Stability against breakup of p p p̄ K⁻ μ⁻

Five point charges move in continuous three-dimensional space, with H = Σ pᵢ²/2mᵢ + Σᵢ<ⱼ qᵢqⱼ/rᵢⱼ and ħ = 1. Particles 1 to 5 are p, p, p̄, K⁻, μ⁻, with charges +1, +1, −1, −1, −1 and masses 8.88, 8.88, 8.88, 4.672, 1 in muon masses, so that energies are in muonic hartree. Only Coulomb forces act, and nothing decays. E is the bottom of the spectrum, at zero total momentum, with identical particles symmetric in space. Labels such as 13 name groups of particles. Is there a bound state, and by how much?

All bounds are rounded outwards (lower ones down, upper ones up). Percentages come from the printed numbers and, except the first trial function's, are rounded down.

By the HVZ theorem the continuum starts at the lowest breakup into two fragments. A trial energy proves binding only against lower bounds on those. A fragment with no attraction counts as 0, and a pair with attraction −g/r and ν = 1/mᵢ + 1/mⱼ has −g²/(2ν). Triples are bounded below by a verified local energy (Barta) or by their pairs, and quadruples by a splitting into triples. Upper bounds come from Gaussians or from their own breakups. Rounded outwards:
13 (p p̄), 23: g = 1, ν = 1/8.88 + 1/8.88, energy −2.22
14 (p K⁻), 24: g = 1, ν = 1/8.88 + 1/4.672, energy [−1.530673, −1.530672]
15 (p μ⁻), 25: g = 1, ν = 1/8.88 + 1, energy [−0.449393, −0.449392]
123 (p p p̄): [−2.339060, −2.326596], at least 4.8% below its pair 13
124 (p p K⁻): [−1.629700, −1.618009], at least 5.7% below its pair 14
125 (p p μ⁻): [−0.495895, −0.494384], at least 10% below its pair 15
134 (p p̄ K⁻), 234: [−2.223640, −2.220000], not shown to be below its pair 13
135 (p p̄ μ⁻), 235: [−2.223040, −2.220000], not shown to be below its pair 13
145 (p K⁻ μ⁻), 245: [−1.533440, −1.530672], not shown to be below its pair 14
1234 (p p p̄ K⁻): [−4.349926, −3.876042]
1235 (p p p̄ μ⁻): [−3.098021, −2.780883]
1245 (p p K⁻ μ⁻): [−2.334921, −2.074026]
1345 (p p̄ K⁻ μ⁻), 2345: [−2.226636, −2.220000]

The breakups, up to symmetry, are:
fragments | their charges | energy
1234 + 5 | 0, −1 | [−4.349926, −3.876042]
145 + 23 | −1, 0 | [−3.753440, −3.750672]
135 + 24 | −1, 0 | [−3.753713, −3.750672]
1235 + 4 | 0, −1 | [−3.098021, −2.780883]
134 + 25 | −1, 0 | [−2.673033, −2.669392]
123 + 45 | +1, −2 | [−2.339060, −2.326596]
1345 + 2 | −2, +1 | [−2.226636, −2.220000]
1245 + 3 | 0, −1 | [−2.334921, −2.074026]
124 + 35 | +1, −2 | [−1.629700, −1.618009]
125 + 34 | +1, −2 | [−0.495895, −0.494384]
345 + 12 | −3, +2 | 0
The lowest is 1234 + 5.

A first trial function is exp(−Σ aᵢⱼrᵢⱼ²), with a₁₃ = a₂₃ = 2.5, a₁₄ = a₂₄ = 1.1, a₁₅ = a₂₅ = 0.0015 and the rest zero. Its kinetic energy is (3/2)Σaν ≈ (3/2)(2 × 2.5 × 0.2252 + 2 × 1.1 × 0.3267 + 2 × 0.0015 × 1.113) ≈ 2.77. Each ⟨1/r⟩ is √(8/(πΩ)), where Ω is the pair's resistance in a network of conductances aᵢⱼ: Ω₁₂ = 0.5553, Ω₁₃ = Ω₂₃ = 0.3388, Ω₁₄ = Ω₂₄ = 0.5934, Ω₁₅ = Ω₂₅ = 333.5, Ω₃₄ = 0.6545, Ω₃₅ = 333.5, Ω₄₅ = 333.8. The potential energy is 2.141 − 2 × 2.742 − 2 × 2.072 − 2 × 0.08738 + 1.972 + 0.08738 + 0.08734 ≈ −5.52. The total, about −2.75, is 37% short of −4.349926.

Sums of such Gaussians, symmetrized and with every aᵢⱼ locally optimized as a random search adds terms, under a growing cap on their widths (and, below 50 terms, for 8% weaker repulsions, as a first search without this stayed above the lowest breakup), give in ball arithmetic the upper bounds U. Margins are relative, and rounded down.
Gaussians | U | margin below −4.349926 | below −3.876042 (no proof) | seconds
1 | −3.1406 | −27.9% | −19.0% | 0.1
4 | −3.6591 | −15.9% | −5.60% | 0.6
12 | −3.8150 | −12.3% | −1.58% | 1.8
35 | −3.855388 | −11.4% | −0.533% | 4.4
100 | −3.875891 | −10.9% | −0.00390% | 11
300 | −3.876081 | −10.9% | 0.00100% | 50

The best U is 3.9×10⁻⁵ below the fragments' own upper bound, but two upper bounds prove nothing. Binding stays unproved until 1234 + 5 can be shown to lie above −3.876081. A separate splitting of H into triples gives E ≥ −4.832, so the binding energy is at most 0.956.

In the last trial state (⟨1/r⟩ is rounded so as to raise the energy, and ⟨r⟩ is uncertified):
pairs | qᵢqⱼ | ⟨1/r⟩ | ⟨r⟩ | ⟨r⟩ of the pair alone
12 | +1 | 1.7019 | 0.778 | –
13, 23 | −1 | 3.1688 | 0.545 | 0.338
14, 24 | −1 | 2.3681 | 0.660 | 0.490
15, 25 | −1 | 0.0083387 | 153 | 1.67
34 | +1 | 1.6205 | 0.822 | –
35 | +1 | 0.0083388 | 153 | –
45 | +1 | 0.0083387 | 153 | –